Is there a gap in a qutrit chain with the moves 01 ↔ 10 and 02 ↔ 11 ↔ 20?

Each site of an infinite chain has the states |0⟩, |1⟩, |2⟩, and H = Σhᵢ, where hᵢ acts on 2 consecutive sites as 2P₁ + P₂, with orthogonal projectors on
P₁: |01⟩ − 3|10⟩
P₂: |02⟩ − |11⟩ + 2|20⟩
Bound Δ, the infimum of the positive spectrum over all finite defects and domain walls between zero-energy states.

All bounds are rounded outwards (lower ones down, upper ones up). The percentage width comes from the printed bounds, as does the percentage after “at least”, which is rounded down.

The moves conserve the count N(1) + 2N(2). Up to period 3, the repeating patterns on which no term acts are 0, 2, 12 and 122.

Upper bounds. H maps a finite defect in such patterns only to other shapes and positions of it, and any positive level among these is at least Δ (z is the Bloch phase per step, tried at ±1). A search of hundreds of defects for low levels gave these examples:
- …000 1 000… only hops, in steps of 1. On it 5H = 10 − 3z − 3z⁻¹. At z = 1 this is 4/5.
- …222 0 222… and …222 11 222… form a closed class, which travels in steps of 1. On it 6H = [[5+2z+2z⁻¹,−2−z⁻¹], [−2−z,1]]. At z = −1 there is 1 zero mode, and the next level is 1/3.
- …000 2 000… reaches more than 1000 shapes. Keeping 3, 10, 40, 200, 1000 of them, always adding the narrowest neighbour (widths up to 3, 10, 40, 200, 1000), and minimizing ⟨H²⟩/⟨H⟩, which ignores zero modes, gives Δ ≤ 0.152873, 0.152873, 0.152873, 0.152873, 0.152873, the last at z = −1.

On 3 sites, h₁+h₂ splits the strings on which it acts into connected classes:
001 010 100: [[1,−3,0], [−3,10,−3], [0,−3,9]]/5, eigenvalues 0, 7/5, 13/5
002 011 020 101 110 200: [[5,−5,10,0,0,0], [−5,11,−10,−18,0,0], [10,−10,25,0,−5,10], [0,−18,0,60,−18,0], [0,0,−5,−18,59,−10], [0,0,10,0,−10,20]]/30, characteristic polynomial x²(900x⁴ − 5400x³ + 10976x² − 8852x + 2285), eigenvalues 0 (×2), 0.490, 1.19, 1.60, 2.72
012 021 102 111 120 201 210: [[6,0,−18,0,0,0,0], [0,5,0,−5,0,10,0], [−18,0,59,−5,10,0,0], [0,−5,−5,10,−10,−10,0], [0,0,10,−10,20,0,0], [0,10,0,−10,0,26,−18], [0,0,0,0,0,−18,54]]/30, characteristic polynomial x³(900x⁴ − 5400x³ + 11285x² − 9530x + 2756), eigenvalues 0 (×3), 0.660, 0.974, 2.12, 2.25
022 112 202 211 220: [[1,−1,2,0,0], [−1,1,−2,0,0], [2,−2,5,−1,2], [0,0,−1,1,−2], [0,0,2,−2,4]]/6, eigenvalues 0 (×3), 2/3, 4/3

A short certificate, checked exactly, is M = 0.26{h₁,h₂} + 0.43{h₂,h₃} + 0.31{h₃,h₄} + 0.45{h₁,h₃} + 0.55{h₂,h₄} + {h₁,h₄} + ΣᵢΣ_P aᵢ(P) g(P) Pᵢ ≥ 0, where h = Σg(P) P:
projector | g | a₁, a₂, a₃, a₄ | g − Σa
P₁ | 2 | 0.18, 0.7, 0.7, 0.32 | 0.1
P₂ | 1 | 0.13, 0.3, 0.33, 0.14 | 0.1
The anticommutators have total weight 1 at each distance up to 3, as in H², and farther terms commute and have products ≥ 0. So the translates of M add up to at most H² − 0.1H, and Δ ≥ 0.1.

Lower bounds. Let εₘ be the least nonzero level of m consecutive terms with open ends. Terms more than 1 apart commute, so their products are ≥ 0, and ‖h‖ ≤ 2. Squaring the block and adding its translates, as Knabe did, then gives Δ ≥ (mεₘ − 2)/(m − 1), which no length below makes positive. More flexibly, a semidefinite program makes Σᵢⱼhᵢhⱼ/(m − |i − j|) − γΣhᵢ/m + Y⊗1 − 1⊗Y ≥ 0 on the block, where Y acts on the excited states of m − 1 terms, within each class of strings that they connect. Over all translates Y cancels and only distant products are missing, so H² ≥ γH and Δ ≥ γ.
m | largest matrix | εₘ ≥ | in the class of | unknowns in Y | γ | seconds
2 | 7 | 0.4896 | 002 | 2 | fails (≈ −0.20) | 0.01
3 | 19 | 0.3457 | 0002 | 26 | 0.125 | 0.04
4 | 51 | 0.2770 | 00002 | 289 | 0.152872 | 0.2
5 | 141 | 0.2391 | 000002 | – | not run | 0.08

What mattered at m = 4. Each version of that inequality is limited by a worst block state (uncertified), whose products at distance 0, 1, … add up to about the best γ, in units of its energy. With Y = 0 it has 13, 40, 34, 13% of its energy on successive terms, whereas Y forces equal shares.
version | % of its energy in the leading parts of h | products by distance | γ
Y = 0 | P₂: 80, P₁: 20 | 1.2027, −1.2220, 0.0210, 0.0010 | 0.00267
no products beyond distance 1 | P₂: 76, P₁: 24 | 1.2380, −1.1645 | 0.0735
full | P₂: 91, P₁: 9 | 1.089, −0.968, 0.032, ≈0 | 0.152872

So 0.152872 ≤ Δ ≤ 0.152873, a width of under 0.001% of the upper bound. The level ε₅ exceeds Δ by at least 56%.